An angle-dependent inverse-square term in two dimensions

(a) In polar coordinates in two dimensions, let K = −∇² − 4/r + V(θ)/r² with V = −2 cos 2θ − (1/2) cos 4θ (ħ²/2m = 1). Decide whether K is bounded below among states odd in θ, and if so enclose its lowest energy E₀ there.
(b) As in (a), with V = −2 cos 2θ − cos 4θ.
(c) As in (a), with V = −2 cos 2θ − 2 cos 4θ.

Bounds are rounded outwards (lower ones down, upper ones up). Gaps and percentages come from the rounded numbers as printed.

(a) Let Λ be the lowest level among states odd in θ of the angular operator H = −d²/dθ² + V. The radial problem has Λ/r², so by Hardy's inequality K is bounded below in this sector if Λ > 0, and not if Λ < 0. Writing ψ = f(θ) sin θ turns H into −Δ + V on f, where Δf = f″ + 2f′ cot θ, with weight sin²θ, and V gains the constant 1. With c = cos θ ∈ [−1, 1] and the constant 1 included, V = 5/2 − 4c⁴.

For real W(θ), integrating ‖f′ + Wf‖² by parts gives H = A†A + U, with A = d/dθ + W and U = V + div W − W², where div W = W′ + 2W cot θ. As A†A ≥ 0, Λ ≥ inf U, and a number lies under U if the difference can be written with no negative term. With W = ac sin θ, U = (a² − 4)c⁴ + (4a − a²)c² + 5/2 − a, and inf U is largest near a = 1.00. For W = c sin θ,
  div W = 4c² − 1 and W² = c² − c⁴
  U = −3c⁴ + 3c² + 3/2
  U − 3/2 = 3c² − 3c⁴ = 3c²(1 − c²) ≥ 0
so Λ ≥ 3/2 = 1.5.

Take f = 1 + c²/2, so that f′ = −c sin θ. Averaging over the normalized measure, ⟨cⁿ⁺²⟩/⟨cⁿ⟩ = (n + 1)/(n + 4) and odd moments vanish, so ⟨c²⟩ = 1/4, ⟨c⁴⟩ = 1/8, ⟨c⁶⟩ = 5/64 and ⟨c⁸⟩ = 7/128. Then
  norm = ⟨c⁴/4 + c² + 1⟩ = 1/32 + 1/4 + 1 = 41/32
  kinetic = ⟨−c⁴ + c²⟩ = −1/8 + 1/4 = 1/8
  potential = ⟨−c⁸ − 4c⁶ − 27c⁴/8 + 5c²/2 + 5/2⟩ = −7/128 − 5/16 − 27/64 + 5/8 + 5/2 = 299/128
and Λ ≤ (1/8 + 299/128)/(41/32) = 315/164 < 1.9208.

So K is bounded below in this sector. Its Friedrichs extension has E₀ = −16/(1 + 2√Λ)², which increases with Λ: E₀ ≥ −16/(1 + 2√(3/2))² = −16/(1 + √6)² > −1.3447 and E₀ ≤ −16/(1 + 2√(315/164))² < −1.1246.

So −1.3447 ≤ E₀ ≤ −1.1246, a gap of 20% of the binding energy. Numerically (uncertified) E₀ ≈ −1.12711. On the same scale the lower bound misses it by 19%, and the upper by 0.22%.

(b) With c = cos θ ∈ [−1, 1] and the constant 1 included, V = −8c⁴ + 4c² + 2.

With W = (bc³ + ac) sin θ, U = b²c⁸ + (2ab − b²)c⁶ + (a² − 2ab + 6b − 8)c⁴ + (−a² + 4a − 3b + 4)c² + 2 − a, and inf U is largest near a = 0.0749 and b = 1.38. For W = (17c³/12 + 3c/40) sin θ,
  div W = 17c⁴/2 − 79c²/20 − 3/40 and W² = −289c⁸/144 + 323c⁶/180 + 331c⁴/1600 + 9c²/1600
  U = 289c⁸/144 − 323c⁶/180 + 469c⁴/1600 + 71c²/1600 + 77/40
  U − 48/25 = c²(c² − 1/2)²(289c²/144 + 17/80) + (7/1800)(c² − 9/8)² + 1/12800 ≥ 0
so Λ ≥ 48/25 = 1.92.

Take f = 1 + 2c⁴/5, so that f′ = −(8c³/5) sin θ. Averaging over the normalized measure, ⟨cⁿ⁺²⟩/⟨cⁿ⟩ = (n + 1)/(n + 4) and odd moments vanish, so ⟨c²⟩ = 1/4, ⟨c⁴⟩ = 1/8, ⟨c⁶⟩ = 5/64, ⟨c⁸⟩ = 7/128, ⟨c¹⁰⟩ = 21/512 and ⟨c¹²⟩ = 33/1024. Then
  norm = ⟨4c⁸/25 + 4c⁴/5 + 1⟩ = 7/800 + 1/10 + 1 = 887/800
  kinetic = ⟨−64c⁸/25 + 64c⁶/25⟩ = −7/50 + 1/5 = 3/50
  potential = ⟨−32c¹²/25 + 16c¹⁰/25 − 152c⁸/25 + 16c⁶/5 − 32c⁴/5 + 4c² + 2⟩ = −33/800 + 21/800 − 133/400 + 1/4 − 4/5 + 1 + 2 = 841/400
and Λ ≤ (3/50 + 841/400)/(887/800) = 1730/887 < 1.95040.

So K is bounded below in this sector. Its Friedrichs extension has E₀ = −16/(1 + 2√Λ)², which increases with Λ: E₀ ≥ −16/(1 + 2√(48/25))² = −16/(1 + 8√3/5)² > −1.12498 and E₀ ≤ −16/(1 + 2√(1730/887))² < −1.11205.

So −1.12498 ≤ E₀ ≤ −1.11205, a gap of 1.2% of the binding energy. Numerically (uncertified) E₀ ≈ −1.112122. On the same scale the lower bound misses it by 1.2%, and the upper by 0.0065%.

(c) With c = cos θ ∈ [−1, 1] and the constant 1 included, V = −16c⁴ + 12c² + 1.

With W = (bc³ + ac) sin θ, U = b²c⁸ + (2ab − b²)c⁶ + (a² − 2ab + 6b − 16)c⁴ + (−a² + 4a − 3b + 12)c² + 1 − a, and inf U is largest near a = −0.966 and b = 2.73. For W = (14c³/5 − c) sin θ,
  div W = 84c⁴/5 − 62c²/5 + 1 and W² = −196c⁸/25 + 336c⁶/25 − 33c⁴/5 + c²
  U = 196c⁸/25 − 336c⁶/25 + 37c⁴/5 − 7c²/5 + 2
  U − 191/100 = (196/25)(c⁴ − 6c²/7 + 1/10)² + (9/125)(c² − 7/18)² + 4/5625 ≥ 0
so Λ ≥ 191/100 = 1.91.

Take f = 1 − c²/2 + 2c⁴/3, so that f′ = (c − 8c³/3) sin θ. Averaging over the normalized measure, ⟨cⁿ⁺²⟩/⟨cⁿ⟩ = (n + 1)/(n + 4) and odd moments vanish, so ⟨c²⟩ = 1/4, ⟨c⁴⟩ = 1/8, ⟨c⁶⟩ = 5/64, ⟨c⁸⟩ = 7/128, ⟨c¹⁰⟩ = 21/512 and ⟨c¹²⟩ = 33/1024. Then
  norm = ⟨4c⁸/9 − 2c⁶/3 + 19c⁴/12 − c² + 1⟩ = 7/288 − 5/96 + 19/96 − 1/4 + 1 = 265/288
  kinetic = ⟨−64c⁸/9 + 112c⁶/9 − 19c⁴/3 + c²⟩ = −7/18 + 35/36 − 19/24 + 1/4 = 1/24
  potential = ⟨−64c¹²/9 + 16c¹⁰ − 296c⁸/9 + 103c⁶/3 − 317c⁴/12 + 11c² + 1⟩ = −11/48 + 21/32 − 259/144 + 515/192 − 317/96 + 11/4 + 1 = 1013/576
and Λ ≤ (1/24 + 1013/576)/(265/288) = 1037/530 < 1.95661.

So K is bounded below in this sector. Its Friedrichs extension has E₀ = −16/(1 + 2√Λ)², which increases with Λ: E₀ ≥ −16/(1 + 2√(191/100))² > −1.12930 and E₀ ≤ −16/(1 + 2√(1037/530))² < −1.10944.

So −1.12930 ≤ E₀ ≤ −1.10944, a gap of 1.8% of the binding energy. Numerically (uncertified) E₀ ≈ −1.109595. On the same scale the lower bound misses it by 1.8%, and the upper by 0.014%.